Temple and Schur bounds for V₄ as a square with coupled diagonals

Sites 1, 2 are V⁴⁺ (s = 1/2); sites 3, 4 are V³⁺ (s = 1). H = Σ J Sᵢ·Sⱼ over 6 bonds (model values, cm⁻¹):
J = 60 on 1–4
J = 50 on 2–3
J = 40 on 1–3
J = 30 on 2–4
J = 20 on 1–2
J = −10 on 3–4
Bound E(S), the lowest energy of total spin S, and find the ground state's spin.

Bounds are rounded outwards (lower ones down, upper ones up), and the squared elements w and the terms of Schur's sum are rounded up. Errors and differences come from the printed numbers.

With S(…) summing spins, H is H₀ = 20 S₁·S₂ − 10 S₃·S₄ + 40 S(1,2)·S(3,4) plus V = 20 S₁·S₄ + 10 S₂·S₃ − 10 S₂·S₄. If S(1,2) and S(3,4) have spins a and b, H₀ has Kambe's levels ε = −10 a(a+1) − 25 b(b+1) + 20 S(S+1) + 5. Piece by piece,
  20 S₁·S₄ ≥ −20×(1/2)×(1 + 1) = −20
  10 S₂·S₃ ≥ −10×(1/2)×(1 + 1) = −10
  −10 S₂·S₄ ≥ −10×(1/2)×1 = −5
So V ≥ −20 − 10 − 5 = −35.

By Weyl, a sector's nth level is at least its nth ε − 35; ρ is this bound for n = 2. Its first Kambe state has ⟨H⟩ = η ≥ E, where each bond of V adds J × projection factors × the dot product of the groups it joins. V's squared elements w to other states follow from 6j symbols, and only nonzero ones are listed. Temple gives E ≥ η − Σw/(ρ − η) if η < ρ. The Schur complement gives E ≥ L if L < ρ and Σ w/(ε − 35 − L) ≤ η − L.

S = 1, 4 multiplets: (a, b) = (1, 2) at ε = −125, (1, 1) at −25, (0, 1) at −5, (1, 0) at 25.
  η = −125 + 20×(1/2)×(1/2)×(−3) + 10×(1/2)×(1/2)×(−3) − 10×(1/2)×(1/2)×(−3) = −140, and ρ = −60.
  To (0, 1) at −5: w = (20 + 10 + 10)²×5/24 < 333.4
  Temple: E ≥ −140 − 333.4/80 ≥ −144.17.
  Schur: L = −143.23 works, as 333.4/103.23 ≤ 3.23 ≤ 3.23.

S = 0, 2 multiplets: (a, b) = (1, 1) at ε = −65, (0, 0) at 5.
  η = −65 + 20×(1/2)×(1/2)×(−2) + 10×(1/2)×(1/2)×(−2) − 10×(1/2)×(1/2)×(−2) = −75, and ρ = −30.
  To (0, 0) at 5: w = (20 + 10 + 10)²×1/2 = 800
  Temple: E ≥ −75 − 800/45 ≥ −92.78.
  Schur: L = −88.65 works, as 800/58.65 ≤ 13.641 ≤ 13.65.

S = 2, 3 multiplets: (a, b) = (1, 2) at ε = −45, (0, 2) at −25, (1, 1) at 55.
  η = −45 + 20×(1/2)×(1/2)×(−1) + 10×(1/2)×(1/2)×(−1) − 10×(1/2)×(1/2)×(−1) = −50, and ρ = −60.
  To (0, 2) at −25: w = (20 − 10 + 10)²×3/8 = 150
  Temple fails, as η ≥ ρ.
  Schur: L = −68.23 works, as 150/8.23 ≤ 18.227 ≤ 18.23.

Diagonalization certifies −142.4614 ≤ E(1) ≤ −142.4613. Errors from that upper end, relative to η − E ≈ −140 + 142.4613 = 2.4613, with Schur and Ritz keeping the lowest Kambe states exactly:
  Weyl: ≥ −160 (713%)
  Temple: ≥ −144.17 (69%)
  1 state: ≥ −143.23 (31%), ≤ −140 (100%)
  2 states: ≥ −143.25 (32%), ≤ −140.00 (100%)
  3 states: ≥ −142.4690 (0.31%), ≤ −142.433 (1.1%)
Schur's bound holds at every size, but need not rise with it.
Second-order perturbation theory, −140 − 333.4/120 ≈ −142.78, is too low by 13% of η − E.

For other spins Weyl gives E(3) ≥ 40 from (1, 2). So S = 1 is lowest, by between −88.65 + 142.4613 = 53.8113 and −75 + 142.4614 = 67.4614 cm⁻¹.